Weighted clusters for the spin-1/2 Heisenberg model on the anisotropic honeycomb lattice, J = (0.5, 1)

Spins 1/2 sit on the infinite anisotropic honeycomb lattice. Its 2D cell has two sites (A1, A2), and A2(−1,0) is A2 shifted by (−1,0) cells. Each cell's three bonds form two symmetry classes:
class 1, J₁ = 0.5: A1–A2, A1–A2(−1,0) (making chains)
class 2, J₂ = 1: A1–A2(0,−1) (making dimers)
H = Σ J Sᵢ·Sⱼ counts each bond once, with ħ = 1. Bound the ground-state energy per site, e.

Bounds are rounded outwards (lower ones down, upper ones up). Unless stated otherwise, gaps and percentages come from the printed numbers.

Let c₁, c₂ be the means of ⟨S·S⟩ over each class. Then e = 0.5 c₁ + 0.5 c₂. Adding angular momenta shows c₁ + c₂ ≥ −1 on a two-arm star (A1, A2, A2(0,−1)). Multiplying by 0.5 gives e ≥ −0.5000.

Any state bounds e from above. These repeat a unit along the given cell vectors, perhaps with commuting or disjoint gates on top, so that interval arithmetic can evaluate them on the infinite lattice.
optimized unit | repeated by | e ≤
two unentangled spins | (1,0) (0,1) | −0.25 + 10⁻⁶
two spins with 3 commuting gates exp(−iθSᶻSᶻ), one a bond, in local axes | (1,0) (0,1) | −0.3811
one 16-site cluster | (2,0) (2,−4) | −0.3921
one 16-site cluster joined by three 4-site gates | (3,−2) (1,2) | −0.3956

For Anderson's cluster bound, spread one cell's total couplings, 1 for c₁ and 1 for c₂, over the matching terms in a cluster, to make an operator W. Averaged over its symmetry copies, ⟨W⟩ = 2e in the ground state, so e ≥ λ/2 for its lowest eigenvalue λ. The weights can be tuned, and other terms added with weights that cancel over equivalent places, since neither changes that average. These are six of 44 clusters tried with tuned weights, each the best trade-off of bound and simplicity in its size range, except III, picked as a weaker contrast:
I, A1 with its three neighbours: A1, A2(0,−1), A2, A2(−1,0)
II, A1 with its three neighbours and four further sites: A1, A2(0,−1), A2, A2(−1,0), A1(0,−1), A1(1,−1), A1(0,1), A1(−1,1)
III, a hexagon with four of its six neighbours: A1, A2, A1(1,0), A2(1,−1), A1(1,−1), A2(0,−1), A1(0,−1), A2(1,0), A2(−1,0), A1(2,−1)
IV, A1 with its three neighbours and seven further sites: A1, A2(0,−1), A2, A2(−1,0), A1(0,1), A1(−1,1), A2(−1,1), A1(0,−1), A1(1,−1), A2(0,−2), A2(1,−2)
V, A1 with its three neighbours and nine further sites: A1, A2(0,−1), A1(0,−1), A1(1,−1), A2(0,−2), A2(1,−2), A1(1,−2), A2, A2(−1,0), A1(0,1), A1(−1,1), A1(1,0), A1(−1,0)
VI, a class-2 bond with its four neighbours and ten further sites: A1, A2(0,−1), A2, A1(0,−1), A2(−1,0), A1(1,−1), A1(0,1), A1(−1,1), A2(0,−2), A2(1,−2), A2(−1,1), A1(1,−2), A1(1,0), A1(−1,0), A2(1,−1), A2(−1,−1)

The table has certified lower bounds on e, with the number of free weights in brackets. The gap is from a row's best bound to the best trial state's energy, relative to that energy's magnitude, 0.3956.
cluster | sites | bonds by class | equal weights | tuned weights | added pair terms | added four-site terms | gap | seconds
I | 4 | 2+1 | −0.4452 | none free | none free | none free | 13% | <0.1
II | 8 | 4+3 | −0.4549 | −0.4243 (2) | −0.4213 (6) | −0.4213 (14) | 6.5% | 0.2
III | 10 | 8+2 | −0.4404 | −0.4399 (1) | −0.4311 (4) | −0.4310 (14) | 8.9% | 0.3
IV | 11 | 6+5 | −0.4505 | −0.4196 (4) | −0.4174 (17) | not run | 5.5% | 0.4
V | 13 | 8+5 | −0.4357 | −0.4164 (5) | −0.4124 (25) | not run | 4.2% | 2
VI | 16 | 12+7 | −0.4342 | −0.4143 (4) | −0.4117 (17) | not run | 4.1% | 26
On VI, tuned weights close 52% of the gap from −0.4342 and added pair terms 6.7%. The 8 sites of II beat the 10 of III by 0.0097.

Number the sites of V from 1 to 13. Each row's terms share its weight evenly.
for | terms | equal weight | mean in a ground state of that W | tuned weight
c₁ | 1–8, 1–9 | 0.25 | −0.187 | 0.49
c₁ | 2–3, 2–4 | 0.25 | −0.243 | 0.4
c₁ | 5–7, 6–7 | 0.25 | −0.345 | 0.02
c₁ | 8–12, 9–13 | 0.25 | −0.330 | 0.09
c₂ | 1–2 | 0.2 | −0.564 | 0.67
c₂ | 3–5, 4–6 | 0.4 | −0.601 | 0.11
c₂ | 8–10, 9–11 | 0.4 | −0.606 | 0.22
Equal weights let c₁ be −0.345 on 5–7 but −0.187 on the equivalent 1–8. Tuning gives these two terms the weights 0.010 and 0.25, and both means become −0.213 in a mixture of the tuned W's lowest states. For total Sᶻ = 1/2, 3/2, 5/2, 7/2, 9/2, W's lowest levels are −0.8327, −0.8327, −0.7947, −0.7429, −0.6001, and no other sector goes below the least of them. With these rounded weights, interval Cholesky factorization proves W ≥ −0.8328, so e ≥ −0.4164.

That optimum still tells apart operators that the lattice makes equivalent. Added terms equalize the sets (a), (b) and (c) in turn, each the best of up to four tried, using nine of the 20 further free weights.
set | added terms | mean just before its turn | weight
(a) | S·S on 2–7 | −0.082 | 0.06
(a) | S·S on 3–9, 4–8 | −0.150 | −0.06
(b) | S·S on 1–3, 1–4 | 0.149 | 0.063
(b) | S·S on 1–10, 1–11 | 0.148 | 0.073
(b) | S·S on 2–5, 2–6 | 0.152 | 0.193
(b) | S·S on 2–8, 2–9 | 0.148 | −0.164
(b) | S·S on 3–7, 4–7 | 0.165 | 0.051
(b) | S·S on 3–13, 4–12 | 0.126 | −0.31
(b) | S·S on 10–12, 11–13 | 0.178 | 0.094
(c) | S·S on 1–5, 1–6 | −0.146 | 0.079
(c) | S·S on 2–10, 2–11 | −0.149 | 0.059
(c) | S·S on 5–13, 6–12 | −0.169 | −0.138
The seven earlier weights are now 0.309, 0.552, 0.031, 0.108, 0.645, 0.199, 0.156. With this rounding, W ≥ −0.8257, so e ≥ −0.4129, a gain of 0.0035. With unrounded weights, the three steps bring 25%, 58% and 17% of the gain. The table's −0.4124 comes from a separate certificate, with all 25 free weights tuned to seven decimals.

The best lower bound is the table's entry for VI with added pair terms, whose certificate isn't printed. So −0.4117 ≤ e ≤ −0.3956, which is 0.1456 to 0.1617 below the unentangled state's −0.25. Quantum Monte Carlo on 968 sites at temperature 1/40 gives an uncertified −0.4039 ± 0.0001, 48% of the way from the lower bound to the upper.
uncertified mean | optimum of cluster VI | best trial state | difference × coefficient in e
c₁ | −0.1881 | −0.1223 | 0.0329
c₂ | −0.6352 | −0.6689 | −0.0169
The last column adds up to 0.0160, which differs from cluster VI's gap of 0.0161 owing to rounding.

Retuning cluster V, without added terms, at other values of J₁ gives these bounds, beside its uncertified means:
J₁ | e ≥ | c₁ | c₂
−0.1 | −0.3760 | 0.02 | −0.75
0.1 | −0.3761 | −0.02 | −0.75
0.3 | −0.3866 | −0.09 | −0.72
0.7 | −0.4710 | −0.32 | −0.49
0.9 | −0.5415 | −0.38 | −0.41
1.3 | −0.7025 | −0.42 | −0.31
Used as a trial state at another J₁, the original ground state has energy e + (c₁)(J₁ − 0.5), which can't be below that row's bound. Since e ≤ −0.3956, J₁ = 0.9 gives c₁ ≥ (−0.5415 + 0.3956)/0.4 ≥ −0.365 and J₁ = 0.1 gives c₁ ≤ (−0.3761 + 0.3956)/(−0.4) ≤ −0.048.